Sturmian bounds for H₇⁶⁺ as a piece of the body-centred cubic lattice

Nuclei 1–7, each of charge 1, are fixed at (0,0,1), (0,2,1), (1,1,0), (1,1,2), (1,3,2), (2,0,1) and (3,1,2), in units of 3/√3. An electron in ℝ³, at distances r₁, …, r₇ from them, has H = −½Δ − 1/r₁ − … − 1/r₇ in atomic units. We enclose its ground energy E.

Bounds are rounded outwards (lower ones down, upper ones up), and the ratios Mv/v up for E's lower bound and down for its upper one. Gaps and percentages of −E come from the printed bounds.

The point group Cs makes the sites within {2,6} and {5,7} equivalent. The table gives the distances Rᵢⱼ, the potential of the other charges Zⱼ, and ⟨H⟩ (rounded up) in each nucleus's own 1s orbital. Distances, overlaps and matrices are shown rounded, but used unrounded.
site | to 1 | to 2 | to 3 | to 4 | to 5 | to 6 | to 7 | Σ Zⱼ/Rᵢⱼ | 1s energy
1 | 0 | 3.46 | 3 | 3 | 5.74 | 3.46 | 5.74 | 1.59 | −2.08
2 | 3.46 | 0 | 3 | 3 | 3 | 4.90 | 5.74 | 1.67 | −2.15
3 | 3 | 3 | 0 | 3.46 | 4.90 | 3 | 4.90 | 1.70 | −2.18
4 | 3 | 3 | 3.46 | 0 | 3.46 | 3 | 3.46 | 1.87 | −2.35
5 | 5.74 | 3 | 4.90 | 3.46 | 0 | 5.74 | 4.90 | 1.38 | −1.87
Site 4 gives E ≤ −2.35, and merging all 7 units of charge gives E ≥ −24.5.

In the inner product of −½Δ + k²/2, k/rᵢ = Σₙ Pᵢₙ/n, where Pᵢₙ projects on the n² Sturmians of shell n about site i (hydrogen orbitals, all with exponent k). So H ≥ −k²/2 exactly when K = Σ ZᵢPᵢₙ/n is at most k (Birman–Schwinger). Past shell N, replacing 1/n by 1/(N+1) raises K and gives a lower bound on E, while replacing it by 0 gives an upper bound. As Σₙ Pᵢₙ = 1, either leaves a finite matrix.

For N = 1, K ≤ 3.5 + ½Σ ZᵢPᵢ₁, and that sum's nonzero eigenvalues are those of Mᵢⱼ = S(Rᵢⱼ)Zⱼ, with the overlap S(R) = (1+kR)e^(−kR). For a positive v, the top one lies between the least and greatest (Mv)ᵢ/vᵢ (Collatz–Wielandt). At k = 4.1, S(3) = 6.1×10⁻⁵ and the rest are under 0.0005. With v = 1 the greatest ratio is 1.001. So K ≤ 3.5 + 1.001/2 ≤ 4.1, and E ≥ −8.405.
For the upper bound, K ≥ Σ ZᵢPᵢ₁. At k = 1.3, S(3) = 0.099, S(3.46) = 0.061, S(4.90) = 0.013 and S(5.74) = 0.0048. Here are M, with its columns summed over equivalent sites, and a v:
M | 1 | 2,6 | 3 | 4 | 5,7 | v | Mv/v
1 | 1 | 0.122 | 0.099 | 0.099 | 0.010 | 2 | 1.325
2 | 0.061 | 1.013 | 0.099 | 0.099 | 0.104 | 2 | 1.323
3 | 0.099 | 0.198 | 1 | 0.061 | 0.025 | 2 | 1.371
4 | 0.099 | 0.198 | 0.061 | 1 | 0.122 | 2 | 1.419
5 | 0.005 | 0.104 | 0.013 | 0.061 | 1.013 | 1 | 1.377
So K reaches 1.323 ≥ 1.3, and E ≤ −0.845.

More shells, with k tuned, give these bounds in interval arithmetic. Only functions invariant under Cs are needed, as the ground state is positive.
N | functions | tail 7/(N+1) | lower | upper | gap/(−E) | time
1 | 5 | 7/2 | −8.01 | −0.88 | 284% | 20 ms
2 | 22 | 7/3 | −4.51 | −1.28 | 129% | 20 ms
3 | 58 | 7/4 | −3.19 | −1.74 | 58% | 20 ms
4 | 120 | 7/5 | −2.71 | −2.09 | 25% | 30 ms
6 | 350 | 1 | −2.548 | −2.448 | 4.0% | 90 ms
8 | 768 | 7/9 | −2.528 | −2.499 | 1.2% | 0.4 s
11 | 1870 | 7/12 | −2.521 | −2.509 | 0.48% | 3.1 s
From N = 6 to 11 the gap falls like N^−3.5. The upper bound passes site 4's −2.35 by N = 6. An uncertified Ritz calculation in 337 Gaussians gives −2.517.

A cut only misprices the weight beyond it. Here, uncertified, are the N = 11 trial state's weights ⟨Pᵢₙ⟩ in percent, the Gaussians' ⟨1/rᵢ⟩ = −∂E/∂Zᵢ, and the same derivative of the N = 2 lower bound.
site | n=1 | 2 | 3 | 4 | 5 | 6 | 7 | n>7 | ⟨1/rᵢ⟩ | at N=2
1 | 4.7 | 11.5 | 24.8 | 32.3 | 19.0 | 3.8 | 1.4 | 2.5 | 0.415 | 1.30
2 | 5.8 | 11.7 | 22.3 | 29.3 | 20.2 | 6.0 | 1.6 | 3.1 | 0.418 | 1.33
3 | 8.3 | 15.2 | 24.8 | 27.7 | 15.9 | 3.8 | 1.4 | 2.9 | 0.464 | 1.40
4 | 25.6 | 27.6 | 23.5 | 15.4 | 5.2 | 0.8 | 0.8 | 1.1 | 0.687 | 1.47
5 | 0.4 | 1.7 | 7.0 | 18.9 | 29.2 | 24.4 | 11.1 | 7.3 | 0.266 | 1.06
So ⟨−½Δ⟩ ≈ −2.517 + 0.415 + 2×0.418 + 0.464 + 0.687 + 2×0.266 ≈ 0.42. Cutting only some sites from 8 shells to 2 drops the lower bound from −2.528 to −2.987 for {5,7} (18% of −E), −2.793 for {2,6} (11%), −2.646 for {1} (4.7%), −2.643 for {3} (4.6%) and −2.587 for {4} (2.4%).

Taking one nucleus away, with the others fixed, releases its repulsion less the rise in E:
removed | N | new E | repulsion lost | net energy released
1 | 9 | [−2.169, −2.149] | [1.592, 1.593] | [1.220, 1.253]
2 | 7 | [−2.194, −2.150] | [1.666, 1.667] | [1.295, 1.352]
3 | 9 | [−2.155, −2.135] | [1.696, 1.697] | [1.310, 1.343]
4 | 9 | [−2.064, −2.038] | [1.866, 1.867] | [1.383, 1.422]
5 | 7 | [−2.281, −2.245] | [1.378, 1.379] | [1.102, 1.151]
Losing nucleus 4 provably releases most among these.